An electron in a nanocrystal of tetrahedral symmetry with 16 facets

In nm, the crystal is cut out by x + y − z ≤ 6 and 2x + y + z ≤ 10, with their images under permutations of x, y and z and changes of two signs. Bound the lowest eigenvalue λ of the continuum −∇² with hard walls, and the confinement energy 38.1λ/m meV for an effective mass of m = 0.067 electron masses.

Bounds are rounded outwards (lower ones down, upper ones up). Gaps, percentages and energies in meV come from the printed bounds.

facet | copies | corners | area | distance from (0, 0, 0) | copies×area/distance
x + y − z = 6 | 4 | (16/5, −2/5, −16/5), (1/2, 1/2, −5), (−2/5, 16/5, −16/5), (1/2, 5, −1/2), (16/5, 16/5, 2/5), (5, 1/2, −1/2) | 81√3/5 | 2√3 | 162/5
2x + y + z = 10 | 12 | (5, −1/2, 1/2), (5, 1/2, −1/2), (16/5, 16/5, 2/5), (5/2, 5/2, 5/2), (16/5, 2/5, 16/5) | 22√6/5 | 5√6/3 | 792/25

The volume is 648/5 + 176 = 1528/5, and a ball of that volume has a lower level (Faber–Krahn), so λ ≥ 0.5652. A trial state that is constant on scaled copies of the surface gives λ ≤ π²Σ(area/distance)/(3×volume) ≈ π²×64.080/(3×305.60), at most 0.6899.

The section at height z or −z has the area S = 64 − 18z² for 0 ≤ z ≤ 2/5, 196/3 − 20z/3 − 29z²/3 for 2/5 ≤ z ≤ 1/2, 68 − 52z/3 + z² for 1/2 ≤ z ≤ 5/2, 104/3 + 28z/3 − 13z²/3 for 5/2 ≤ z ≤ 16/5 and 120 − 44z + 4z² for 16/5 ≤ z ≤ 5. By Faber–Krahn in the plane it costs at least V = (2.4048255…)²π/S, so the lowest level of −f″ + Vf is a lower bound. With each slab's least V, integrate −f″ + Vf = 0.513f downwards from f(5) = 0:

down to z | largest S | V ≥ | −f′/f
4.75 | 1.250 | 14.5 | 5.10
4.5 | 3.000 | 6.05 | 2.96
4.25 | 5.250 | 3.46 | 2.15
4 | 8.000 | 2.27 | 1.70
3.75 | 11.25 | 1.61 | 1.39
3.5 | 15.00 | 1.21 | 1.16
3.25 | 19.25 | 0.943 | 0.985
3 | 23.67 | 0.767 | 0.842
2.75 | 27.56 | 0.659 | 0.726
2.5 | 30.92 | 0.587 | 0.630
2.25 | 34.06 | 0.533 | 0.549
2 | 37.33 | 0.486 | 0.477
1.75 | 40.73 | 0.446 | 0.411
1.5 | 44.25 | 0.410 | 0.349
1.25 | 47.90 | 0.379 | 0.290
1 | 51.67 | 0.351 | 0.233
0.75 | 55.563 | 0.326 | 0.175
0.5 | 59.58 | 0.304 | 0.118
0.25 | 62.88 | 0.288 | 0.059
0 | 64.00 | 0.283 | 0.0017

With no node and f still growing at the middle, λ ≥ 0.513. Among states even under x ↔ y and x ↔ −y, Liu's Crouzeix–Raviart bound (11390 faces) puts the first two levels above 0.557 and 1.04. Given the second, Lehmann–Goerisch turns each Ritz upper bound into a lower one, here with polynomials on 72 tetrahedra:

degree | functions | lower | upper | gap/upper | time
2 | 91 | 0.584 | 0.615 | 5.0% | 20 ms
3 | 312 | 0.6013 | 0.6025 | 0.20% | 50 ms
4 | 746 | 0.60187 | 0.60207 | 0.033% | 0.1 s
6 | 2541 | 0.601985 | 0.602007 | 0.0037% | 0.6 s

With 0.601985 ≤ λ ≤ 0.602007, the energy is 342.322 to 342.336 meV, of which Faber–Krahn proves 94% and the slices 85%. The lowest level that is odd under x ↔ y lies in [1.2109, 1.2120], by the same method, so it is 346.25 to 346.89 meV higher.